Cluster expansion of a lattice gas on the simple cubic lattice: how to share the energy among clusters

The infinite simple cubic lattice consists of the integer points (x, y, z), with metric R² = x² + y² + z². Each site has an occupation n = 0 or 1, and H = Σ V nᵢnⱼ + Σ W nᵢnⱼnₖ + Σ Y nᵢnⱼnₖnₗ − Σ μ nᵢ, counting each pair once, with couplings labelled by symmetry class. W acts on every image of the right triangle (0,0,0), (1,0,0), (0,1,0) (12 per site). Y acts on every image of the square (0,0,0), (1,0,0), (0,1,0), (1,1,0) (3 per site).

class | R² | example | pairs per site
1 | 1 | (0,0,0) to (1,0,0) | 3
2 | 2 | (0,0,0) to (1,1,0) | 6
3 | 3 | (0,0,0) to (1,1,1) | 4

Bound the ground-state energy per site, E₀, for (V₁, V₂, V₃, W, Y, μ) = (5, 3, 2, 1, 1, 15), (6, 4, 4, −1, 1, 9) and (12, 7, 1, −2, −2, 43).

With spatial averages θ = ⟨n⟩, P = ⟨nᵢnⱼ⟩, T = ⟨nᵢnⱼnₖ⟩ and U = ⟨nᵢnⱼnₖnₗ⟩, the energy per site is E = 3V₁P₁ + 6V₂P₂ + 4V₃P₃ + 12WT + 3YU − μθ. If a cluster's energy ε averages to E over its symmetry images, then E₀ ≥ min ε. Equal shares divide each coefficient by the number of such terms in the cluster. Optimized shares, from a linear program, move weight between terms that are congruent under the lattice's symmetries. Consistent marginals also allow differences of congruent products that are not in H, which average to zero too. Every bound is checked exactly on all states. The clusters need not be nested, and a site's letter also stands for its value.

sites | cluster | terms in θ, P₁, P₂, P₃, T, U | states up to symmetry
8 | a (0,0,0), b (1,0,0), c (0,1,0), d (1,1,0), e (0,0,1), f (1,0,1), g (0,1,1), k (1,1,1) | 8, 12, 12, 4, 24, 6 | 22
10 | a (0,0,−1), b (1,0,−1), c (0,−1,0), d (1,−1,0), e (0,0,0), f (1,0,0), g (0,1,0), k (1,1,0), l (0,0,1), m (1,0,1) | 10, 13, 16, 8, 24, 4 | 123
12 | a (0,0,0), b (1,0,0), c (2,0,0), d (0,1,0), e (1,1,0), f (2,1,0), g (0,0,1), k (1,0,1), l (2,0,1), m (0,1,1), o (1,1,1), p (2,1,1) | 12, 20, 22, 8, 44, 11 | 378
13 | a (−1,0,−1), b (0,0,−1), c (0,1,−1), d (−1,−1,0), e (0,−1,0), f (−1,0,0), g (0,0,0), k (1,0,0), l (0,1,0), m (1,1,0), o (0,−1,1), p (0,0,1), r (1,0,1) | 13, 18, 24, 12, 36, 6 | 828

The 8-site cluster can be checked by hand. The table below lists its states up to symmetry, with their sums of the terms in θ, P₁, P₂, P₃, T, U, and their energies.
For (5, 3, 2, 1, 1, 15), equal shares for (θ, P₁, P₂, P₃, T, U) are (−15/8, 5/4, 3/2, 2, 1/2, 1/2), which gives ε₁ ≥ −5/2.
For (6, 4, 4, −1, 1, 9), equal shares are (−9/8, 3/2, 2, 4, −1/2, 1/2), which gives ε₂ ≥ −9/8.
For (12, 7, 1, −2, −2, 43), equal shares are (−43/8, 3, 7/2, 1, −1, −1), which gives ε₃ ≥ −39/4.

abcdefgk | sums of its terms | 8ε₁ | 8ε₂ | 8ε₃
00000000 | 0, 0, 0, 0, 0, 0 | 0 | 0 | 0
00000001 | 1, 0, 0, 0, 0, 0 | −15 | −9 | −43
00000011 | 2, 1, 0, 0, 0, 0 | −20 | −6 | −62
00000110 | 2, 0, 1, 0, 0, 0 | −18 | −2 | −58
00000111 | 3, 2, 1, 0, 1, 0 | −9 | 9 | −61
00001111 | 4, 4, 2, 0, 4, 1 | 24 | 32 | −60
00010110 | 3, 0, 3, 0, 0, 0 | −9 | 21 | −45
00010111 | 4, 3, 3, 0, 3, 0 | 18 | 36 | −40
00011000 | 2, 0, 0, 1, 0, 0 | −14 | 14 | −78
00011001 | 3, 1, 1, 1, 0, 0 | −7 | 33 | −69
00011011 | 4, 3, 2, 1, 2, 0 | 18 | 56 | −52
00011110 | 4, 2, 3, 1, 1, 0 | 16 | 64 | −40
00011111 | 5, 5, 4, 1, 6, 1 | 67 | 91 | −31
00111100 | 4, 2, 2, 2, 0, 0 | 16 | 84 | −52
00111101 | 5, 4, 4, 2, 3, 0 | 57 | 119 | −15
00111111 | 6, 7, 6, 2, 10, 2 | 132 | 158 | −2
01101001 | 4, 0, 6, 0, 0, 0 | 12 | 60 | −4
01101011 | 5, 3, 6, 1, 3, 0 | 55 | 107 | 9
01101111 | 6, 6, 7, 2, 8, 1 | 122 | 166 | 26
01111110 | 6, 6, 6, 3, 6, 0 | 114 | 186 | 30
01111111 | 7, 9, 9, 3, 15, 3 | 213 | 237 | 47
11111111 | 8, 12, 12, 4, 24, 6 | 328 | 320 | 72

For (5, 3, 2, 1, 1, 15), take particles only at (0,0,0), with periods (1,0,0), (0,2,0), (0,0,2) (4-site cell, space group P4/mmm). Its moments (θ, P₁, P₂, P₃, T, U) are (1/4, 1/12, 0, 0, 0, 0), so E₀ ≤ −5/2. The table gives a lowest state of each cluster under equal shares, and its lower bounds. Gaps, in brackets, are relative to the ordering energy (a uniformly random configuration’s energy minus this one’s), 71/16 + 5/2 = 111/16. Consistent marginals gain nothing over optimized shares on these clusters. An entry “same” repeats the bound to its left.

sites | lowest state | equal | optimized
8 | 00000011 | −5/2 | same
10 | 0011001100 | −48/13 (17%) | −30/11 (3.3%)
12 | 000000101101 | −7/2 (14%) | −5/2
13 | 0011000000001 | −45/13 (14%) | −30/11 (3.3%)

So E₀ = −5/2. On 10 sites equal shares pick 0011001100, which, averaged over the cluster's symmetries, gives ⟨e⟩ = 0 but ⟨a⟩ = 1/2, although these are congruent.

For (6, 4, 4, −1, 1, 9), take particles only at (0,0,0), with periods (2,0,0), (0,2,0), (0,0,2) (8-site cell, space group Pm-3m). Its moments are (1/8, 0, 0, 0, 0, 0), so E₀ ≤ −9/8. Gaps, in brackets, are relative to the ordering energy, 139/16 + 9/8 = 157/16. Consistent marginals gain nothing over optimized shares on these clusters.

sites | lowest state | equal | optimized
8 | 00000001 | −9/8 | same
10 | 0001000100 | −9/5 (6.9%) | −3/2 (3.8%)
12 | 000000000101 | −3/2 (3.8%) | −9/8
13 | 0011000000001 | −27/13 (9.7%) | −3/2 (3.8%)

So E₀ = −9/8.

For (12, 7, 1, −2, −2, 43), take particles only at (0,0,0), with periods (1,1,1), (1,−1,1), (−1,1,1) (4-site cell, space group Im-3m). Its moments are (1/4, 0, 0, 1/4, 0, 0), so E₀ ≤ −39/4. Gaps, in brackets, are relative to the ordering energy, −35/8 + 39/4 = 43/8. Consistent marginals gain nothing over optimized shares on these clusters.

sites | lowest state | equal | optimized
8 | 00011000 | −39/4 | same
10 | 0110001001 | −76/5 (101%) | −89/9 (2.6%)
12 | 101101101101 | −1994/165 (43%) | −39/4
13 | 0010010100100 | −464/39 (40%) | −89/9 (2.6%)

So E₀ = −39/4.

The linear programs for the two largest clusters took 0.2 s on 12 sites and 0.4 s on 13 sites.